A particle in a wavy disc with the harmonics 3 and 5

A hard wall follows (ρ cos t, ρ sin t), with ρ = 1 + 0.1 cos 3t − 0.1 cos 5t. Bound the lowest eigenvalue λ of the continuum −∇² inside.

Bounds, including those on the sums u and v, are rounded outwards (lower ones down, upper ones up). Percentages come from the printed bounds.

The area is 1.01π, so Faber–Krahn gives λ ≥ 5.725. In polar coordinates, these two sums solve −∇²ψ = k²ψ exactly, for k = 2.42 and 2.57:

u = J₀(2.42r) + 0.02 J₁(2.42r) cos θ + 0.07 J₂(2.42r) cos 2θ + 0.57 J₃(2.42r) cos 3θ + 0.09 J₄(2.42r) cos 4θ − 7.8 J₅(2.42r) cos 5θ − 3.3 J₆(2.42r) cos 6θ − 18 J₇(2.42r) cos 7θ + 340 J₈(2.42r) cos 8θ
v = J₀(2.57r) − 0.03 J₁(2.57r) cos θ + 0.12 J₂(2.57r) cos 2θ + 0.66 J₃(2.57r) cos 3θ + 0.05 J₄(2.57r) cos 4θ − 5.6 J₅(2.57r) cos 5θ − 2.3 J₆(2.57r) cos 6θ − 13 J₇(2.57r) cos 7θ + 200 J₈(2.57r) cos 8θ

Along the part of the wall that symmetry doesn't repeat, with each term rounded to four decimals and left out if that gives zero:

t | r | u on the wall | v on the wall
0° | 1.000 | −0.0079 + 0.0103 + 0.0304 + 0.1150 + 0.0060 − 0.1315 − 0.0116 − 0.0113 + 0.0329 = 0.0323 | −0.0826 − 0.0144 + 0.0546 + 0.1516 + 0.0040 − 0.1235 − 0.0113 − 0.0121 + 0.0306 = −0.0031
15° | 1.045 | −0.0624 + 0.0095 + 0.0273 + 0.0894 + 0.0034 − 0.0414 + 0.0039 − 0.0230 = 0.0067 | −0.1359 − 0.0129 + 0.0487 + 0.1173 + 0.0023 − 0.0388 + 0.0042 − 0.0214 = −0.0365
30° | 1.087 | −0.1106 + 0.0080 + 0.0162 − 0.0039 + 0.1648 + 0.0184 + 0.0169 − 0.0310 = 0.0788 | −0.1820 − 0.0107 + 0.0286 − 0.0026 + 0.1538 + 0.0178 + 0.0181 − 0.0288 = −0.0058
45° | 1.000 | −0.0079 + 0.0073 − 0.0813 − 0.0060 + 0.0930 − 0.0080 + 0.0329 = 0.0300 | −0.0826 − 0.0102 − 0.1072 − 0.0040 + 0.0873 − 0.0086 + 0.0306 = −0.0947
60° | 0.850 | 0.1911 + 0.0057 − 0.0128 − 0.0788 − 0.0017 − 0.0313 − 0.0047 − 0.0019 − 0.0047 = 0.0609 | 0.1190 − 0.0084 − 0.0235 − 0.1054 − 0.0012 − 0.0296 − 0.0046 − 0.0021 − 0.0044 = −0.0602
75° | 0.833 | 0.2152 + 0.0030 − 0.0216 − 0.0529 + 0.0016 − 0.0549 + 0.0032 − 0.0040 = 0.0896 | 0.1439 − 0.0044 − 0.0398 − 0.0709 + 0.0011 − 0.0521 + 0.0035 − 0.0037 = −0.0224
90° | 1.000 | −0.0079 − 0.0304 + 0.0060 + 0.0116 + 0.0329 = 0.0122 | −0.0826 − 0.0546 + 0.0040 + 0.0113 + 0.0306 = −0.0913
105° | 1.167 | −0.1951 − 0.0021 − 0.0291 + 0.1118 + 0.0049 + 0.2510 − 0.0300 − 0.0534 = 0.0580 | −0.2600 + 0.0026 − 0.0505 + 0.1442 + 0.0033 + 0.2327 − 0.0320 − 0.0493 = −0.0090
120° | 1.150 | −0.1780 − 0.0042 − 0.0167 + 0.1536 − 0.0047 + 0.1218 − 0.0251 + 0.0141 − 0.0477 = 0.0131 | −0.2446 + 0.0053 − 0.0291 + 0.1987 − 0.0032 + 0.1131 − 0.0242 + 0.0150 − 0.0441 = −0.0131
135° | 1.000 | −0.0079 − 0.0073 + 0.0813 − 0.0060 − 0.0930 + 0.0080 + 0.0329 = 0.0080 | −0.0826 + 0.0102 + 0.1072 − 0.0040 − 0.0873 + 0.0086 + 0.0306 = −0.0173
150° | 0.913 | 0.1046 − 0.0096 + 0.0139 − 0.0022 − 0.0755 + 0.0070 − 0.0053 − 0.0082 = 0.0247 | 0.0301 + 0.0138 + 0.0253 − 0.0015 − 0.0713 + 0.0068 − 0.0058 − 0.0077 = −0.0103
165° | 0.955 | 0.0493 − 0.0104 + 0.0252 − 0.0734 + 0.0025 + 0.0277 − 0.0022 − 0.0116 = 0.0071 | −0.0257 + 0.0147 + 0.0457 − 0.0972 + 0.0017 + 0.0261 − 0.0023 − 0.0108 = −0.0478
180° | 1.000 | −0.0079 − 0.0103 + 0.0304 − 0.1150 + 0.0060 + 0.1315 − 0.0116 + 0.0113 + 0.0329 = 0.0673 | −0.0826 + 0.0144 + 0.0546 − 0.1516 + 0.0040 + 0.1235 − 0.0113 + 0.0121 + 0.0306 = −0.0063

A fine grid with a bound on the second derivative proves u ≥ 0.0043 and v ≤ −0.0028 on the whole wall. As v(0) = 1, a nodal domain of v lies inside, so λ ≤ 2.57² = 6.6049. If u were negative somewhere inside, that nodal domain would have the level 2.42², and so by Faber–Krahn an area of at least 0.9874π. For r ≤ 0.2, |Jₘ(x)| ≤ (x/2)ᵐ/m! gives u ≥ J₀(0.484) − 0.009 > 0. The remaining area 0.97π is too small. So u is positive, and by Barta λ ≥ 2.42² = 5.8564. Linear programs for the coefficients, which must leave a margin for the gaps in the grid, give:

highest order | lower | upper | gap/upper | time
0 | 4.11 | 8.73 | 53% | 0.2 s
1 | 4.30 | 8.13 | 47% | 0.3 s
2 | 4.61 | 7.68 | 40% | 0.3 s
4 | 4.89 | 7.38 | 34% | 0.6 s
7 | 5.76 | 6.72 | 14% | 0.6 s
11 | 6.00 | 6.46 | 7.1% | 0.9 s
17 | 6.12 | 6.34 | 3.5% | 1.2 s

The best lower bound, 6.12, beats Faber–Krahn by 6.9%.